From D towards DQG, one inequality at a time: carbon disulfide (CS₂), (8e, 6o)

The model geometry is linear, with these bond lengths in Å: each C–S 1.56. H is the Coulomb Hamiltonian of 8 electrons in the 6 natural orbitals of a ¹Ag CASSCF/cc-pVTZ solution, with 15 inner orbitals (6 ag, 1 b₂g, 1 b₃g, 5 b₁u, 1 b₂u, 1 b₃u) kept full. This finite model is defined by its integrals in double precision, and its lower bounds say nothing about the continuum.

Orbitals (D2h labels; main atomic weights):
1 (b₂u), 2 (b₃u): π(C–S); S 3p 54%, C 2p 45%
3 (b₂g), 4 (b₃g): nonbonding π; S 3p 100%
5 (b₂u), 6 (b₃u): π*(C–S); C 2p 53%, S 3p 45%

The determinant Φ with occupations |222200⟩ lies at −832.9632 hartree. E is H's lowest singlet eigenvalue, in millihartree (mEh) from there, and −E will be called the correlation energy. Starting from the D lower bound, how much does each short violated inequality of type Q or G buy?

Energy bounds are rounded outwards (lower ones down, upper ones up). The gaps and percentages that follow come from the printed numbers.

⟨H⟩ is linear in the one- and two-electron density matrices (the moments), so its minimum under conditions that every state obeys is a lower bound, here certified in interval arithmetic. The minimizing moments are called the optimum. With annihilators a, occupations n = a†a and their total N, ⟨B†B⟩ ≥ 0 for any linear combination B of monomials aa (D), a†a† (Q) or a†a (G). The moments are spin-invariant, and obey the sum rules ⟨X(N − 8)⟩ = ⟨XS_z⟩ = 0 for X = 1 or a†a.

Full CI (33 ¹Ag functions) gives a state Ψ with the leading weights |222200⟩ 0.915, |221111⟩ 0.025, |112211⟩ 0.014, |222020⟩ 0.011, |220202⟩ 0.011, |022220⟩ 0.0083 and occupations 1.964, 1.964, 1.946, 1.946, 0.090, 0.090. Ψ proves E ≤ −68.96 and is numerically exact, so a lower bound's gap to that is its own slack. D gives E ≥ −2756.7, a gap of 3898% of the correlation energy, and DQG gives E ≥ −72.15 (4.6%, in 0.05 s). Each step below finds a few monomials that expose a violation in the last optimum, imposes the condition on all their combinations (a small block of its matrix), and minimizes again. Progress is given as a share of the way from D to DQG. Moments are uncertified, and those of the D optimum include the occupations 1.829, 1.829, 1.824, 1.824, 0.347, 0.347.

Step 1. The optimum violates G on orbitals 3, 4 [nonbonding π]. For B = a†₃↑a₄↑, B†B = (1−n₃↑)n₄↑ = n₄↑ − n₃↑n₄↑ has the mean 0.020 in Ψ, but −1.824 in that optimum. Then E ≥ −2744.4, up by 12.3, and 0.5% of the way.

Step 2. The optimum violates G on orbitals 1, 2 [π(C–S)] and 3, 4 [nonbonding π]. Take B₁ = a†₁↑a₂↑ and B₂ = a†₄↓a₃↓.
rounded mean of | Ψ | after step 1
B₁†B₁ = (1−n₁↑)n₂↑ = n₂↑ − n₁↑n₂↑ | 0.015 | −0.105
B₂†B₂ = n₃↓(1−n₄↓) = n₃↓ − n₃↓n₄↓ | 0.020 | −0.198
B₁†B₂ = a†₂↑a₁↑a†₄↓a₃↓ = a†₂↑a†₄↓a₃↓a₁↑ | 0.000 | −1.523
The last column's −0.198 for B₂ is already impossible, and the cross term makes it worse. For B = B₁ + B₂, ⟨B†B⟩ = −0.105 − 0.198 − 2×1.523 = −3.349, against 0.035 in Ψ. Then E ≥ −2741.6, up by 2.8, and 0.6% of the way.

Step 3. The optimum violates G on orbitals 1, 2 [π(C–S)] and 3, 4 [nonbonding π]. Take B₁ = a†₂↑a₁↑ and B₂ = a†₃↑a₄↑.
rounded mean of | Ψ | after step 2
B₁†B₁ = n₁↑(1−n₂↑) = n₁↑ − n₁↑n₂↑ | 0.015 | 0.005
B₂†B₂ = (1−n₃↑)n₄↑ = n₄↑ − n₃↑n₄↑ | 0.020 | 0.000
B₁†B₂ = a†₁↑a₂↑a†₃↑a₄↑ = a†₁↑a†₃↑a₄↑a₂↑ | −0.001 | 1.587
In the last column B₂ has a mean square of about zero, which by Cauchy–Schwarz leaves no room for such a cross term. For B = B₁ − B₂, ⟨B†B⟩ = 0.005 + 0.000 − 2×1.587 = −3.169, against 0.037 in Ψ. Then E ≥ −2737.1, up by 4.5, and 0.7% of the way.

Step 4. The optimum violates G on orbitals 1, 2 [π(C–S)] and 3, 4 [nonbonding π]. Take B₁ = a†₁↑a₂↑ and B₂ = a†₃↑a₄↑.
rounded mean of | Ψ | after step 3
B₁†B₁ = (1−n₁↑)n₂↑ = n₂↑ − n₁↑n₂↑ | 0.015 | 0.000
B₂†B₂ = (1−n₃↑)n₄↑ = n₄↑ − n₃↑n₄↑ | 0.020 | 0.000
B₁†B₂ = a†₂↑a₁↑a†₃↑a₄↑ = a†₂↑a†₃↑a₄↑a₁↑ | 0.000 | −1.567
In the last column B₁ has a mean square of about zero, which by Cauchy–Schwarz leaves no room for such a cross term. For B = B₁ + B₂, ⟨B†B⟩ = 0.000 + 0.000 − 2×1.567 = −3.134, against 0.035 in Ψ. Then E ≥ −2731.5, up by 5.6, and 0.9% of the way.

Step 5. The optimum violates G on orbitals 1, 2 [π(C–S)] and 3, 4 [nonbonding π]. Take B₁ = a†₂↑a₃↑ and B₂ = a†₄↓a₁↓.
rounded mean of | Ψ | after step 4
B₁†B₁ = (1−n₂↑)n₃↑ = n₃↑ − n₂↑n₃↑ | 0.018 | −0.617
B₂†B₂ = n₁↓(1−n₄↓) = n₁↓ − n₁↓n₄↓ | 0.027 | −0.685
B₁†B₂ = a†₃↑a₂↑a†₄↓a₁↓ = −a†₃↑a†₄↓a₂↑a₁↓ | 0.005 | −1.631
The last column's −0.685 for B₂ is already impossible, and the cross term makes it worse. For B = B₁ + B₂, ⟨B†B⟩ = −0.617 − 0.685 − 2×1.631 = −4.564, against 0.055 in Ψ. Then E ≥ −2553.1, up by 178.4, and 7.6% of the way.

Step 6. The optimum violates G on orbitals 1 [π(C–S)] and 3 [nonbonding π]. For B = a†₃↑a₁↓, B†B = n₁↓(1−n₃↑) = n₁↓ − n₁↓n₃↑ has the mean 0.026 in Ψ, but −1.756 in that optimum. Then E ≥ −2547.5, up by 5.6, and 7.8% of the way.

Step 7. The optimum violates G on orbitals 1 [π(C–S)] and 3 [nonbonding π]. Take B₁ = a†₁↑a₃↑ and B₂ = a†₃↓a₁↓.
rounded mean of | Ψ | after step 6
B₁†B₁ = (1−n₁↑)n₃↑ = n₃↑ − n₁↑n₃↑ | 0.017 | −0.726
B₂†B₂ = n₁↓(1−n₃↓) = n₁↓ − n₁↓n₃↓ | 0.026 | −0.957
B₁†B₂ = a†₃↑a₁↑a†₃↓a₁↓ = a†₃↑a†₃↓a₁↓a₁↑ | 0.002 | 2.424
The last column's −0.957 for B₂ is already impossible, and the cross term makes it worse. For B = B₁ − B₂, ⟨B†B⟩ = −0.726 − 0.957 − 2×2.424 = −6.531, against 0.039 in Ψ. Then E ≥ −2409.5, up by 138.0, and 13% of the way.

Step 8. The optimum violates G on orbitals 1 [π(C–S)] and 4 [nonbonding π]. Take B₁ = a†₄↓a₁↓ and B₂ = a†₁↑a₄↑.
rounded mean of | Ψ | after step 7
B₁†B₁ = n₁↓(1−n₄↓) = n₁↓ − n₁↓n₄↓ | 0.027 | 0.061
B₂†B₂ = (1−n₁↑)n₄↑ = n₄↑ − n₁↑n₄↑ | 0.018 | 0.039
B₁†B₂ = a†₁↓a₄↓a†₁↑a₄↑ = a†₁↑a†₁↓a₄↓a₄↑ | 0.009 | −1.450
In the last column the cross term's size exceeds the Cauchy–Schwarz limit √(0.061×0.039) = 0.049. For B = B₁ + B₂, ⟨B†B⟩ = 0.061 + 0.039 − 2×1.450 = −2.800, against 0.063 in Ψ. Then E ≥ −2233.7, up by 175.8, and 19% of the way.

Step 9. The optimum violates G on orbitals 2 [π(C–S)] and 3 [nonbonding π]. Take B₁ = a†₂↑a₃↑ and B₂ = a†₃↓a₂↓.
rounded mean of | Ψ | after step 8
B₁†B₁ = (1−n₂↑)n₃↑ = n₃↑ − n₂↑n₃↑ | 0.018 | 0.170
B₂†B₂ = n₂↓(1−n₃↓) = n₂↓ − n₂↓n₃↓ | 0.027 | −0.124
B₁†B₂ = a†₃↑a₂↑a†₃↓a₂↓ = a†₃↑a†₃↓a₂↓a₂↑ | 0.009 | −1.257
The last column's −0.124 for B₂ is already impossible, and the cross term makes it worse. For B = B₁ + B₂, ⟨B†B⟩ = 0.170 − 0.124 − 2×1.257 = −2.468, against 0.063 in Ψ. Then E ≥ −2188.3, up by 45.4, and 21% of the way.

Step 10. The optimum violates G on orbitals 2 [π(C–S)] and 4 [nonbonding π]. For B = a†₄↑a₂↓, B†B = n₂↓(1−n₄↑) = n₂↓ − n₂↓n₄↑ has the mean 0.026 in Ψ, but −1.214 in that optimum. Then E ≥ −2100.2, up by 88.1, and 24% of the way.

Some later steps, taken in the same way:
step | type | the block's lowest eigenvalue | E ≥ | of the way | gap over −E
15 | G | −0.44 | −1931.7 | 31% | 2701%
20 | G | −0.50 | −1722.1 | 39% | 2397%
30 | G | −0.46 | −1325.3 | 53% | 1822%
40 | Q | −0.28 | −1202.6 | 58% | 1644%

At step 10, withdrawing the block of step 1, 2, 3, 4, 5, 6, 7, 8, 9 or 10 would cost under 0.1, 6.7, 263.5, 0.8, 380.3, 27.6, 57.2, 187.2, 129.3 or 88.1 mEh. After step 40, the whole matrices still have an eigenvalue of −0.73 in Q and −2.2 in G.